Which solvable potential comes closest to the Debye-screened Cornell potential for bottom–charm mesons?

In the continuum in three dimensions, H = −0.4∇² + V(r), in GeV and GeV⁻¹, for a reduced mass of 1.25, with V(r) = −0.5e^(−0.2r)/r + (1 − e^(−0.2r)). With n radial nodes, bound the levels (n = 0, ℓ = 0), (n = 0, ℓ = 1), (n = 0, ℓ = 2) and (n = 1, ℓ = 1) by pointwise comparison with solvable potentials. Errors, in brackets, are relative to the binding energy below V(∞) = 1.

Bounds are rounded outwards (lower ones down, upper ones up). Errors and the gap come from the printed numbers.

Let U be V plus the centrifugal term. If U − W ≥ c everywhere, min–max puts each level above c plus W's level, and U − W ≤ c puts it below. Each c is proved in interval arithmetic, for rounded parameters. Only some of the forms tried are listed. On each side the last is the best, leaving aside any that barely improves on a simpler one. Errors are measured from the middle of the node count's interval.

For n = 0, ℓ = 0, U = −0.5e^(−0.2r)/r + (1 − e^(−0.2r)), and a validated node count gives 0.2249 < E < 0.2250.
- The Coulomb form, W = 0.4[s(s − 1)/r² − b/r], has the level 0.4[−b²/(2n + 2s)²]. With s = 1 and b = 1.75: W = −0.7/r and U − W ≥ 0.4687, tightest at r ≈ 1.2. Adding 0.4[−(1.75/2)²] ≈ −0.3063 gives E ≥ 0.162 (8.1%).
- From below, the search found no gain from moving s away from 1 in the Coulomb form.
- The oscillator form, W = 0.4[s(s − 1)/r² + b²r²], has the level 0.4[b(4n + 2s + 1)]. With s = 1 and b = 0.427: W = 0.0729316r² and U − W ≤ −0.1269, tightest at r ≈ 1.9. Adding 0.4[0.427·3] ≈ 0.5124 gives E ≤ 0.386 (21%).
- The trigonometric Rosen–Morse form, W = 0.4[s(s − 1)α²/sin²(αr) − bα cot(αr)], has the level 0.4[−b²/(2n + 2s)² + α²(n + s)²] inside a wall at π/α. With α = 0.59, s = 1.05 and b = 1.54: W = 0.0073101/sin²(0.59r) − 0.36344 cot(0.59r) and U − W ≤ 0.3036, tightest at r ≈ 2.1. Adding 0.4[0.6195² − (1.54/2.1)²] ≈ −0.061599 gives E ≤ 0.243 (2.3%).
- From above, the search found no gain from moving s away from 1 in the oscillator form.
The gap is 10%. This is how far the two best curves lie from U:
r | 0.34 | 0.76 | 1.5 | 2.4 | 3.6
probability inside r | 2% | 15% | 52% | 85% | 98%
Coulomb, below | 0.282 | 0.028 | 0.010 | 0.075 | 0.171
trigonometric Rosen–Morse, above | 0.008 | 0.011 | 0.006 | 0.002 | 0.092

For n = 0, ℓ = 1, U = −0.5e^(−0.2r)/r + (1 − e^(−0.2r)) + 0.8/r², and a validated node count gives 0.56994 < E < 0.56995.
- Coulomb, with s = 2 and b = 3.13: W = 0.8/r² − 1.252/r and U − W ≥ 0.7726, tightest at r ≈ 2.6. Adding 0.4[−(3.13/4)²] ≈ −0.2449 gives E ≥ 0.527 (10%).
- The Pöschl–Teller form, W = 0.4[α²s(s − 1)/sinh²(αr) − α²b(b + 1) sech²(αr)], has the level 0.4[−α²(b − s − 2n)²] if b > s + 2n. With α = 0.3, s = 1.64 and b = 3.77: W = 0.0377856/sinh²(0.3r) − 0.6473844 sech²(0.3r) and U − W ≥ 0.725, tightest at r ≈ 1.5 and 3.8. Adding 0.4[−(0.3·2.13)²] ≈ −0.16333 gives E ≥ 0.5616 (1.9%).
- Pöschl–Teller, with α = 0.22, s = 2 and b = 6.51: W = 0.03872/sinh²(0.22r) − 0.946512336 sech²(0.22r) and U − W ≤ 1.0016, tightest at r ≈ 3.0 and 48. Adding 0.4[−(0.22·4.51)²] ≈ −0.3938 gives E ≤ 0.608 (8.8%).
- Kratzer, with s = 3.32 and b = 7.75: W = 3.08096/r² − 3.1/r and U − W ≤ 1.1482, tightest at r ≈ 2.3 and 12. Adding 0.4[−(7.75/6.64)²] ≈ −0.5449 gives E ≤ 0.604 (7.9%).
- Trigonometric Rosen–Morse, with α = 0.26, s = 2.36 and b = 3.44: W = 0.086787584/sin²(0.26r) − 0.35776 cot(0.26r) and U − W ≤ 0.63785, tightest at r ≈ 1.6 and 4.1. Adding 0.4[0.6136² − (3.44/4.72)²] ≈ −0.06187 gives E ≤ 0.5760 (1.4%).

For n = 0, ℓ = 2, U = −0.5e^(−0.2r)/r + (1 − e^(−0.2r)) + 2.4/r², and a validated node count gives 0.74588 < E < 0.74589.
- Coulomb, with s = 3 and b = 4.55: W = 2.4/r² − 1.82/r and U − W ≥ 0.9494, tightest at r ≈ 4.0. Adding 0.4[−(4.55/6)²] ≈ −0.2300 gives E ≥ 0.719 (11%).
- Pöschl–Teller, with α = 0.21, s = 2.56 and b = 5.3: W = 0.070447104/sinh²(0.21r) − 0.5889996 sech²(0.21r) and U − W ≥ 0.8752, tightest at r ≈ 2.6 and 5.4. Adding 0.4[−(0.21·2.74)²] ≈ −0.13243 gives E ≥ 0.7427 (1.3%).
- Pöschl–Teller, with α = 0.18, s = 3 and b = 7.27: W = 0.07776/sinh²(0.18r) − 0.779192784 sech²(0.18r) and U − W ≤ 1.0015, tightest at r ≈ 4.3 and 39. Adding 0.4[−(0.18·4.27)²] ≈ −0.2363 gives E ≤ 0.766 (7.9%).
- Kratzer, with s = 4.36 and b = 9.07: W = 5.85984/r² − 3.628/r and U − W ≤ 1.18665, tightest at r ≈ 3.4 and 9.7. Adding 0.4[−(9.07/8.72)²] ≈ −0.43275 gives E ≤ 0.7539 (3.2%).
- Trigonometric Rosen–Morse, with α = 0.15, s = 3.64 and b = 5.61: W = 0.0864864/sin²(0.15r) − 0.3366 cot(0.15r) and U − W ≤ 0.86687, tightest at r ≈ 2.6 and 5.5. Adding 0.4[0.546² − (5.61/7.28)²] ≈ −0.11829 gives E ≤ 0.7486 (1.1%).

For n = 1, ℓ = 1, U = −0.5e^(−0.2r)/r + (1 − e^(−0.2r)) + 0.8/r², and a validated node count gives 0.7973 < E < 0.7974.
- Coulomb, with s = 2 and b = 4.56: W = 0.8/r² − 1.824/r and U − W ≥ 0.9504, tightest at r ≈ 4.0. Adding 0.4[−(4.56/6)²] ≈ −0.2310 gives E ≥ 0.719 (39%).
- Pöschl–Teller, with α = 0.22, s = 1.55 and b = 5.62: W = 0.0165044/sinh²(0.22r) − 0.720277184 sech²(0.22r) and U − W ≥ 0.8687, tightest at r ≈ 1.5 and 6.5. Adding 0.4[−(0.22·2.07)²] ≈ −0.0830 gives E ≥ 0.785 (6.1%).
- Pöschl–Teller, with α = 0.16, s = 2 and b = 7.86: W = 0.02048/sinh²(0.16r) − 0.713109504 sech²(0.16r) and U − W ≤ 1.0005, tightest at r ≈ 5.2 and 48. Adding 0.4[−(0.16·3.86)²] ≈ −0.1526 gives E ≤ 0.848 (25%).
- Kratzer, with s = 3.45 and b = 8.12: W = 3.381/r² − 3.248/r and U − W ≤ 1.1586, tightest at r ≈ 2.6 and 12. Adding 0.4[−(8.12/8.9)²] ≈ −0.3330 gives E ≤ 0.826 (14%).
- Trigonometric Rosen–Morse, with α = 0.16, s = 2.61 and b = 4.73: W = 0.043029504/sin²(0.16r) − 0.30272 cot(0.16r) and U − W ≤ 0.8456, tightest at r ≈ 1.7 and 6.8. Adding 0.4[0.5776² − (4.73/7.22)²] ≈ −0.0382 gives E ≤ 0.808 (5.3%).

By these comparisons, the step from (n = 0, ℓ = 2) up to (n = 1, ℓ = 1) is between 0.036 and 0.066, which proves their order.